Certifying the spin gap of the anion of 1,4-dioxin in the Hubbard model

The neutral parent is C₄H₄O₂, with the SMILES C1=COC=CO1. Its six heavy atoms, numbered in that order, have one π orbital each, and the six bonds are 1–2–3–4–5–6 and 1–6. The Hamiltonian is H = −t Σ hᵢⱼ + Σ εᵢnᵢ + U Σ nᵢ↑nᵢ↓, where hᵢⱼ = Σσ (c†ᵢσ cⱼσ + h.c.) hops along a bond. Here t = 1 and U = 3, so energies are in units of t. The site energy εᵢ is −3.5 on oxygens 3 and 6, and 0 elsewhere.

For nine π electrons in this finite lattice model, E(S) is the lowest energy with total spin S. Which spin lies lowest, and by how much?

Bounds are rounded outwards (lower ones down, upper ones up). Gaps and percentages come from the rounded numbers.

The Hückel levels are −4.137459, −3.907536, −1, −0.362541, 1 and 1.407536, so nine free electrons leave an open shell, with one in the orbital at 1. Atom by atom, the frontier orbital is (0.50, −0.50, 0, 0.50, −0.50, 0) at 1.

S | multiplets | free electrons | E(S) ≤ (numerical eigenvector)
1/2 | 70 | −17.82 | −7.910
3/2 | 20 | −16.04 | −7.044

The trial states suggest Δ = E(3/2) − E(1/2) ≈ 0.866, but a positive lower bound on Δ needs a lower bound on E(3/2) above −7.910. We minimize ⟨H⟩ over moments for which ⟨A†B⟩ is a positive semidefinite matrix, and verify the dual solution in interval arithmetic. The sector enters as ⟨A†Z⟩ = 0 for Z = Σnᵢ − 9 and the total Sᶻ − S and S⁺, which annihilate a multiplet's top state. Operators that lead to an impossible sector are set to annihilate the state. Moments are averaged over the four permutations of the atoms that preserve H. Rung 0 draws A and B from 1, cᵢσ, nᵢ, nᵢ↑nᵢ↓, cᵢ↑cᵢ↓ and the spins Sᵢ, and each later rung adds a family, all together with adjoints, spin-rotated images and i ↔ j.

rung | added | moments | seconds | E(1/2) ≥ | E(3/2) ≥ | Δ ≥ | Δ ≤
0 | – | 72 and 72 | 0.2 | −8.816 | −7.045 | 0.865 | 1.772
1 | nᵢ↓cᵢ↑ on the 6 atoms | 100 and 100 | 0.3 | −8.236 | −7.045 | 0.865 | 1.192
2 | Sᶻᵢcⱼ↑ + S⁻ᵢcⱼ↓ on the 6 bonds | 188 and 188 | 0.6 | −7.968 | −7.045 | 0.865 | 0.924
3 | Sᶻᵢcₖ↑ + S⁻ᵢcₖ↓ on the 6 pairs i, k two bonds apart | 330 and 330 | 1.5 | −7.949 | −7.045 | 0.865 | 0.905
4 | c†c and cc on all 15 pairs (the D, Q and G conditions) | 504 and 504 | 4.4 | −7.911 | −7.045 | 0.865 | 0.867

Rung 0 is the first to prove Δ > 0, and the last bracket is 0.23% as wide as the expected gap. So the ground state is a doublet, and these bounds put every other spin at least 0.865 higher. Here the sectors are small enough for verified Cholesky factorizations of H − E. With the numerical eigenvectors they give −7.9108 ≤ E(1/2) ≤ −7.9107 and −7.0450 ≤ E(3/2) ≤ −7.0449, so 0.8657 ≤ Δ ≤ 0.8659. The differences of each rung's two lower bounds, 1.191, 0.923, 0.904 and 0.866 from rung 1 on, are only estimates. At rung 4, a rotation-invariant mixture with only ⟨S²⟩ ≥ 15/4 has 229 moments and gives E(3/2) ≥ −7.046, a loss of 0.001. Keeping Sᶻ = 3/2 but dropping the condition on S⁺ gives −7.045, with no loss at these digits.

Some uncertified moments at rung 4, beside the symmetry-averaged trial states', are:

moment | S = 1/2, optimum | S = 1/2, trial | S = 3/2, optimum | S = 3/2, trial
⟨Sᶻ₁⟩ | 0.127 | 0.127 | 0.344 | 0.344
⟨Sᶻ₃⟩ | −0.003 | −0.003 | 0.061 | 0.061
⟨h₁₂⟩ | 1.250 | 1.250 | 0.546 | 0.546
⟨h₁₆⟩ | 0.409 | 0.409 | 0.453 | 0.453
electrons per orbital at −3.907536 | 1.996 | 1.996 | 2.000 | 2.000
electrons per orbital at −1.000000 | 1.929 | 1.929 | 2.000 | 2.000
electrons per orbital at −0.362541 | 1.913 | 1.913 | 1.000 | 1.000
electrons per orbital at 1.000000 | 1.043 | 1.043 | 1.000 | 1.000
electrons per orbital at 1.407536 | 0.122 | 0.122 | 1.000 | 1.000